Critical couplings of the well r⁴e^(−r), from Birman–Schwinger traces

In the continuum in three dimensions, H = −∇² − g v(r) (ħ = 1, mass ½), with v(r) = r⁴e^(−r). Bound states with ℓ = 0 appear at couplings g₁ < g₂ < …. Bound the first two from the sums Tₙ = Σⱼ gⱼ⁻ⁿ, then repeat for v multiplied by e^(−r) and for v multiplied by r.

Bounds are rounded outwards (lower ones down, upper ones up). Percentages come from the printed numbers.

At zero energy the reduced radial function obeys f″ = −g v f. Starting from f(∞) = 1, it is regular when the Jost function D(g) = f(0) vanishes. In f = Σ(−g)ⁿfₙ, with f₀ = 1, each fₙ₊₁ is v fₙ integrated twice from infinity. With D = Σ(−g)ⁿdₙ:

v f₀ = r⁴e^(−r)
f₁ = (120 + 96r + 36r² + 8r³ + r⁴)e^(−r)
d₁ = 120
v f₁ = (120r⁴ + 96r⁵ + 36r⁶ + 8r⁷ + r⁸)e^(−2r)
f₂ = (19665/8 + 8415r/2 + 13995r²/4 + 1860r³ + 2775r⁴/4 + 183r⁵ + 67r⁶/2 + 4r⁷ + r⁸/4)e^(−2r)
d₂ = 19665/8 = 2458.125
d₃ = 400414025/19683, d₄ ≈ 90717.79

Decimals are shown rounded, and later steps use unrounded values. D is the determinant Π(1 − g/gⱼ) of a positive kernel, so T₁ = d₁, T₂ = d₁T₁ − 2d₂, and so on by Newton's identities:

T₂ = 14400 − 19665/4 = 37935/4 = 9483.75
T₃ = 1138050 − 294975 + 400414025/6561 = 5931829100/6561 ≈ 904104.4
T₄ ≈ 1.08492530×10⁸ − 2.3312243×10⁷ + 2441177 − 362871 ≈ 8.725859×10⁷

Positivity means Tₙ^(−1/n) < g₁ < Tₙ₋₁/Tₙ. By Bonferroni's inequalities, the first zero of D cut off at order n is a lower bound for odd n and an upper one for even n. A validated node count gives 0.010347040 < g₁ < 0.010347042, and brackets give each printed bound's relative error, from the middle of that interval.

n | Tₙ^(−1/n) | Tₙ₋₁/Tₙ | zero at order n
1 | 0.0083 (20%) | none | 0.0083 (20%)
2 | 0.010268 (0.76%) | 0.0127 (23%) | 0.01067 (3.1%)
3 | 0.0103417 (0.052%) | 0.01049 (1.4%) | 0.010333 (0.14%)
4 | 0.01034660 (0.0043%) | 0.010362 (0.14%) | 0.01034744 (0.0039%)

Four traces also define a 2×2 Ritz problem, (T₁ − gT₂)(T₃ − gT₄) = (T₂ − gT₃)², or g² − 0.1871673g + 0.001830594 = 0. Its roots G₁ ≈ 0.01035321 and G₂ ≈ 0.17681 give g₁ ≤ 0.0103533, 2.4 times closer than T₃/T₄, and g₂ ≤ 0.1769. Taking G₂⁻⁴ ≈ 1020 out of T₄ gives g₁ ≥ 0.01034663, barely above 0.01034660. Taking G₁⁻² ≈ 9329.3 out of T₂ gives g₂ ≥ 0.0804, which is 12% below the node count's g₂ ≈ 0.091338.

For v multiplied by e^(−r):
v f₀ = r⁴e^(−2r)
f₁ = (15/8 + 3r + 9r²/4 + r³ + r⁴/4)e^(−2r)
d₁ = 15/8 = 1.875
v f₁ = (15r⁴/8 + 3r⁵ + 9r⁶/4 + r⁷ + r⁸/4)e^(−4r)
f₂ = (19665/32768 + 8415r/4096 + 13995r²/4096 + 465r³/128 + 2775r⁴/1024 + 183r⁵/128 + 67r⁶/128 + r⁷/8 + r⁸/64)e^(−4r)
d₂ = 19665/32768 ≈ 0.6001282
d₃ ≈ 0.07760292, d₄ ≈ 0.005407202
T₂ = 225/64 − 19665/16384 = 37935/16384 ≈ 2.315369
T₃ = 569025/131072 − 294975/262144 + 400414025/1719926784 ≈ 3.448885
T₄ ≈ 6.466659 − 1.389518 + 0.145505 − 0.021629 ≈ 5.201017
Then g² − 11.97871g + 7.498112 = 0, so 0.662184 ≤ g₁ ≤ 0.66261 and, from T₂, 5.15 ≤ g₂ ≤ 11.32.

For v multiplied by r:
v f₀ = r⁵e^(−r)
f₁ = (720 + 600r + 240r² + 60r³ + 10r⁴ + r⁵)e^(−r)
d₁ = 720
v f₁ = (720r⁵ + 600r⁶ + 240r⁷ + 60r⁸ + 10r⁹ + r¹⁰)e^(−2r)
f₂ = (1335825/16 + 294975r/2 + 1023975r²/8 + 144675r³/2 + 237375r⁴/8 + 9270r⁵ + 8895r⁶/4 + 405r⁷ + 435r⁸/8 + 5r⁹ + r¹⁰/4)e^(−2r)
d₂ = 1335825/16 = 83489.0625
d₃ ≈ 3869755, d₄ ≈ 9.622784×10⁷
T₂ = 518400 − 1335825/8 = 2811375/8 = 351421.875
T₃ = 253023750 − 60112125 + 685515531125/59049 ≈ 2.045209×10⁸
T₄ ≈ 1.4725504×10¹¹ − 2.933988×10¹⁰ + 2.78622×10⁹ − 3.8491×10⁸ ≈ 1.203165×10¹¹
Then g² − 0.03256794g + 0.00005244006 = 0, so 0.001697929 ≤ g₁ ≤ 0.00169879 and, from T₂, 0.0142 ≤ g₂ ≤ 0.0309.

In these two cases node counts give g₁ ≈ 0.662211 and 0.001697979, and g₂ ≈ 5.8457 and 0.016127, so g₂/g₁ goes from 8.83 to 8.83 and 9.50. Bargmann's 1/T₁ now falls short of g₁ by 19% and 18%, and T₂^(−1/2) by 0.76% and 0.65%.